Valence bonds for a Heisenberg magnet on a star with four arms

Site i has spin sᵢ and spin vector Sᵢ (ħ = 1). Enclose the lowest level E₀ of total spin 1/2, for
  (a) H = S₁·S₂ + S₁·S₃ + S₁·S₄ + S₁·S₅, with all spins 1/2
  (b) H = 2S₁·S₂ − S₁·S₃ + 2S₁·S₄ − S₁·S₅, with all spins 1/2
  (c) H = 2S₁·S₂ + S₁·S₃ + 2S₁·S₄ + 2S₁·S₅, with all spins 1/2
  (d) H = −S₁·S₂ − S₁·S₃ − S₁·S₄ + 3S₁·S₅, with all spins 1/2

(a) Let (i j) be the singlet ↑ᵢ↓ⱼ − ↓ᵢ↑ⱼ, and let the unpaired spin point up. A basis is a = (1 2)(3 4), b = (2 3)(4 5), c = (1 2)(4 5), d = (1 4)(2 3), e = (2 5)(3 4). The operator Tᵢⱼ = ½ − 2Sᵢ·Sⱼ is 1 minus the swap, and crossed bonds reduce by (1 3)(2 4) = (1 2)(3 4) + (1 4)(2 3) and (1 3)↑₂ = (1 2)↑₃ + (2 3)↑₁. It turns a, b, c, d, e into
  T₁₂: 2a, −c, 2c, −a, −a
  T₁₃: a + d, b + c, b + c, a + d, −a − b − c − d
  T₁₄: −d, −d, a + b + c + d + e, 2d, a + b + c + d + e
  T₁₅: a + e, b + d, −a − b − d − e, b + d, a + e
Here H = 1 + K/2 with K = −T₁₂ − T₁₃ − T₁₄ − T₁₅, and
  Ka = −4a − e
  Kb = −2b
  Kc = −b − 4c
  Kd = −b − 4d
  Ke = −2e

The characteristic polynomial is x⁵ + 16x⁴ + 100x³ + 304x² + 448x + 256 = (x + 2)²(x + 4)³. The lowest root is −4. Hence E₀ = −1. The best single pairing, (1 5)(2 3), has −3/4, so resonance supplies about 25% of E₀. An eigenvector is b + 2c.

(b) Here H = 1/2 + K/2 with K = −2T₁₂ + T₁₃ − 2T₁₄ + T₁₅, and
  Ka = −2a + 3d + e
  Kb = 2b + 3c + 3d
  Kc = −3a − 2b − 5c − 3d − 3e
  Kd = 3a + b − 2d
  Ke = −3b − 3c − 3d − e

The characteristic polynomial is x⁵ + 8x⁴ − 2x³ − 88x² + x + 80 = (x − 1)(x + 1)(x + 5)(x² + 3x − 16). The lowest root is −3/2 − √73/2 ≈ −5.7720. Hence E₀ = −1/4 − √73/4 ≈ −2.3860. The best single pairing, (1 4)(2 3), has −3/2, so resonance supplies about 37% of E₀.

(c) Here H = 7/4 + K/2 with K = −2T₁₂ − T₁₃ − 2T₁₄ − 2T₁₅, and
  Ka = −7a + d − 2e
  Kb = −3b + c
  Kc = −b − 7c
  Kd = a − 2b − 7d
  Ke = −a − b − c − d − 4e

The characteristic polynomial is x⁵ + 28x⁴ + 304x³ + 1592x² + 4004x + 3872 = (x + 8)(x² + 10x + 22)². The factor x² + 10x + 22 first vanishes at −5 − √3 ≈ −6.73. The lowest root is −8. Hence E₀ = −9/4 = −2.25. The best single pairing, (1 5)(2 3), has −3/2, so resonance supplies about 33% of E₀. An eigenvector is 2a + c − d + e.

(d) Here H = K/2 with K = T₁₂ + T₁₃ + T₁₄ − 3T₁₅, and
  Ka = −3e
  Kb = −2b − 4d
  Kc = 4a + 5b + 4c + 4d + 4e
  Kd = −3b
  Ke = −4a − 2e

The characteristic polynomial is x⁵ − 36x³ + 32x² + 336x − 576 = (x − 4)(x² + 2x − 12)². The lowest root is −1 − √13 ≈ −4.6056. Hence E₀ = −1/2 − √13/2 ≈ −2.3028. The best single pairing, (1 5)(2 3), has −9/4, so resonance supplies about 2.3% of E₀.